Temple's bound for an excited level of H₈⁷⁺ as a piece of the diamond lattice

Nuclei 1–8, each of charge 1, are fixed at (0,2,3), (1,1,2), (1,3,0), (2,0,3), (2,2,1), (2,4,3), (3,3,2) and (4,2,3), in units of 2/√3. An electron in ℝ³, at distances r₁, …, r₈ from them, has H = −½Δ − 1/r₁ − … − 1/r₈ in atomic units. We enclose the lowest level E that transforms like x+y under Cs, about the centroid, from a trial function's mean ⟨H⟩ and variance σ².

Bounds are rounded outwards (lower ones down, upper ones up), and gaps come from the printed numbers. Each basis's ⟨H⟩ and Eckart's numerator are rounded up, and ρ and Eckart's denominator down.

The point group Cs makes the sites within {1,6}, {2,7} and {4,8} equivalent. The distances, which the sums use unrounded, are
site | to 1 | to 2 | to 3 | to 4 | to 5 | to 6 | to 7 | to 8 | others' charge/distance, summed
1 | 0 | 2 | 3.83 | 3.27 | 3.27 | 3.27 | 3.83 | 4.62 | 2.16
2 | 2 | 0 | 3.27 | 2 | 2 | 3.83 | 3.27 | 3.83 | 2.63
3 | 3.83 | 3.27 | 0 | 5.03 | 2 | 3.83 | 3.27 | 5.03 | 2.03
4 | 3.27 | 2 | 5.03 | 0 | 3.27 | 4.62 | 3.83 | 3.27 | 2.09
5 | 3.27 | 2 | 2 | 3.27 | 0 | 3.27 | 2 | 3.27 | 2.72

All trial functions below have E's symmetry. If ρ is at most the next level of that symmetry, then ⟨(H−E)(H−ρ)⟩ ≥ 0, so E ≥ ⟨H⟩ − σ²/(ρ − ⟨H⟩) once ⟨H⟩ < ρ. Birman–Schwinger with N Sturmian shells on each of the 8 sites and a bounded tail certifies these floors under the first three such levels:
N | lowest | second | third | time
2 | −5.60 | −5.56 | −5.53 | 20 ms
4 | −3.36 | −3.02 | −2.94 | 30 ms
6 | −3.09 | −2.54 | −2.40 | 0.1 s
8 | −3.05 | −2.48 | −2.32 | 0.7 s
10 | −3.040 | −2.454 | −2.304 | 2.8 s
So take ρ = −2.46.

As a first trial function u, add up
3e^(−0.8rᵢ²) + e^(−5rᵢ²) for i = 1, and its negative for i = 6;
2e^(−0.15rᵢ²) + 10e^(−0.8rᵢ²) + 3e^(−5rᵢ²) for i = 2, and its negative for i = 7;
3e^(−0.8rᵢ²) + e^(−5rᵢ²) for i = 4, and its negative for i = 8.
With T = −½Δ and V = T − H, normalized u has ⟨T⟩ = 0.817, ⟨V⟩ = 3.785, ‖Tu‖² = 1.567, 2⟨Tu,Vu⟩ = 8.108 and ⟨V²⟩ = 15.793. So ⟨H⟩ is in [−2.968, −2.967] and σ² = ‖Hu‖² − ⟨H⟩² ≈ 1.567 − 8.108 + 15.793 − 8.804, from unrounded integrals, is at most 0.448, which gives E ≥ −2.968 − 0.448/0.507 ≥ −3.86.

Now give each site Gaussians with exponents 0.015×2.5ʲ, j = 0–32 for s, 0–16 for p, 0–7 for d and 2–5 for f, and keep their combinations of that symmetry; the interval integrals take 34 s. Temple uses the Ritz vector, and Lehmann's bound is Temple's maximized over the basis, which grows in j or in angular momentum, whichever gives the smaller σ². The split is the percentage of σ² within 0.1 of a site, from 0.1 to 1, and beyond 1 (uncertified).
basis | size | ⟨H⟩ | σ² ≤ | split | Temple | Lehmann | its gap/(−E)
s, j≤4 | 15 | −2.955 | 0.582 | 38/51/11 | −4.14 | −4.01 | 35%
s, j≤7 | 24 | −2.997 | 0.344 | 72/18/10 | −3.64 | −3.55 | 18%
s, j≤11 | 36 | −2.999 | 0.124 | 45/26/29 | −3.23 | −3.20 | 6.6%
sp, j≤11 | 168 | −3.0300 | 0.0524 | 95/3/2 | −3.122 | −3.118 | 2.9%
sp, j≤16 | 238 | −3.0300 | 0.00775 | 68/17/15 | −3.044 | −3.043 | 0.43%
sp, j≤21 | 253 | −3.03009 | 0.00307 | 20/43/37 | −3.0355 | −3.0347 | 0.15%
spd, j≤21 | 405 | −3.03051 | 0.000782 | 69/19/12 | −3.0319 | −3.0318 | 0.043%
spd, j≤26 | 420 | −3.030518 | 0.000316 | 23/46/31 | −3.03108 | −3.03098 | 0.015%
spdf, j≤26 | 528 | −3.030541 | 7.64×10⁻⁵ | 74/15/11 | −3.03068 | −3.03067 | 0.0043%
spdf, j≤32 | 546 | −3.0305410 | 2.64×10⁻⁵ | 25/44/31 | −3.030588 | −3.030575 | 0.0011%
In the last row Temple's bound is 2.64×10⁻⁵/0.571 ≈ 4.6×10⁻⁵ under ⟨H⟩, and beats the Sturmian floor −3.040.

Raising the top exponent from 358 to 34925 divides σ² by 6.8 and lifts Temple's bound by 0.078, while the unrounded ⟨H⟩ moves by 5×10⁻⁶. A missing cusp costs variance in proportion to (charge × ψ)² at the site. The best ψ has |ψ| = 0.17 at {1,6}, |ψ| = 0.47 at {2,7}, |ψ| < 0.0001 at {3}, |ψ| = 0.15 at {4,8} and |ψ| < 0.0001 at {5}, which, counting every site, predicts shares of 11%, 81%, <1%, 8% and <1%; within 0.1 of the sites, the row sp, j≤11 has 11%, 81%, <1%, 8% and <1%.

Leaving out some of the 546 functions moves the two unrounded bounds as follows:
left out | ⟨H⟩ rises by | Lehmann falls by
j>11 | 5.2×10⁻⁶ | 0.083
exponents up to 0.0375 | <10⁻⁸ | 1.1×10⁻⁷
p | 0.00090 | 0.011
d | 0.00014 | 0.0015
f | 2.3×10⁻⁵ | 0.00032
those on {1,6} | 0.0056 | 0.0057
those on {2,7} | 0.044 | 0.35
those on {3} | 5.8×10⁻⁶ | 6.8×10⁻⁵
those on {4,8} | 0.0041 | 0.0047
those on {5} | 0.00016 | 0.0026

The second level's floor from N = 2, −5.56, is under E itself and can't serve as ρ. With ρ = −3.02 from N = 4, Temple's last gap would be 0.0025 in place of 4.6×10⁻⁵. Lehmann's method with two levels under ρ = −2.31 gives E ≥ −3.030568. Its floor for the second level of this symmetry, with the second Ritz value, puts that level in [−2.43865, −2.43848], which is [0.59189, 0.59209] above E. By Eckart's inequality, at most (⟨H⟩ − E)/(ρ − E) ≤ 2.7×10⁻⁵/0.570 ≤ 4.8×10⁻⁵ of the last Ritz vector's squared norm lies outside the true state. Altogether −3.030568 ≤ E ≤ −3.030541.